How strongly is ⁶⁴Zn–¹³²Xe bound?

Let ρ = r/(4.4 Å) > 0 be the scaled separation in ⁶⁴Zn–¹³²Xe, and u = 1/ρ. At rotational quantum number J, in cm⁻¹,

H = −B d²/dρ² + BJ(J + 1)u² + V, B = 0.02022, V = −181u⁶ − 279u⁸ + 330u¹⁰.

B belongs to the reduced mass 43.06 daltons. V was fitted to counterpoise-corrected CCSD(T) energies in a diffuse triple-zeta basis from 3.8 to 9.9 Å (rms error 4% of the depth), so its coefficients are not the true long-range constants. The rounded numbers define H, whose continuum starts at 0.

Bound the lowest energy E at J = 0, and find the highest J at which H has a negative eigenvalue. All claims are about this model, not about experiment.

Bounds, including the tabulated min U and any figure marked "at least" or "at most", are rounded outwards (lower ones down, upper ones up). The percentages below come from the printed numbers.

V is lowest at u = 1.0021 (r = 4.391 Å), so E ≥ −130.019. The harmonic quantum there is 19.05. For any W(u), H = B(−d/dρ + W)(d/dρ + W) + U at J = 0, with U = V − 0.02022(W² + u² dW/du), so E ≥ min U. The wall 330u¹⁰ keeps U bounded below only if W has degree at most 5, with a top coefficient of at most 128 in size. With a constant and one power, the bounds and their slack (the distance to the best upper bound below, −120.691842) are:

W | min U | slack/zero-point energy (9.33)
79 − 80u | −128.5 | 84%
79 − 80u² | −126.8 | 65%
78 − 80u³ | −125.3 | 49%
78 − 80u⁴ | −123.7 | 32%
77.6 − 80u⁵ | −122.1 | 15%

The best of these has U ≈ −121.760 + 251.052u⁵ − 172.912u⁶ − 279.000u⁸ + 200.592u¹⁰, with minima −121.76 at u = 0 and −122.04 at u = 1. Each row below adds the power for which the search found the highest bound (the time is for its last solution alone):

added | W | min U | slack | time
u³ | 70.22595 + 51.4631u³ − 124.0659u⁵ | −120.6939 | 0.022% | 200 ms
u | 77.2024 − 13.1852u + 60.40383u³ − 126.79834u⁵ | −120.6931 | 0.013% | 500 ms
u² | barely better | – | – | 200 ms
u⁴ | −76.98566 + 803.474231u − 1696.95041u² + 1793.15021u³ − 870.31049u⁴ + 45.244783u⁵ | −120.691888 | 0.00049% | 200 ms

From above, ρ^464 exp(−460.4ρ) has ⟨uⁿ⟩ = 920.8ⁿ(928 − n)!/928!. Its kinetic energy is 4.6235 and ⟨V⟩ = −175.5563 − 270.1979 + 320.4934, so E ≤ −120.637. With the same exponential, Ritz's method gives −120.69127 with ρ^463 to ρ^466 and −120.691842 with ρ^461 to ρ^470. The dissociation energy of ⁶⁴Zn–¹³²Xe thus lies in [120.691842, 120.691888] cm⁻¹, at least 92.8% of the well's depth. The harmonic level, min V plus half the quantum or −120.494, is too high by at least 0.19.

Rotation unbinds the pair once 0.02022J(J + 1) + U/u² ≥ 0 everywhere. With W = 0, V/u² ≥ −134.106, which rules out J ≥ 81. With W = 78.9u − 94u⁵,

U/u² ≈ −127.4691 + 128.4307u⁴ − 279.0000u⁶ + 151.3361u⁸ ≥ −127.6044,

and 0.02022·79·80 = 127.7904 rules out J ≥ 79. At J = 78, 60 powers of ρ give an energy of at most −2.14. So the last bound rotational level of ⁶⁴Zn–¹³²Xe has J = 78.

Gaps and ratios use the printed bounds unless stated. Intermediate decimals and uncertified values are each rounded from full precision. The final lower bound is that of the W with 6 adjustable terms.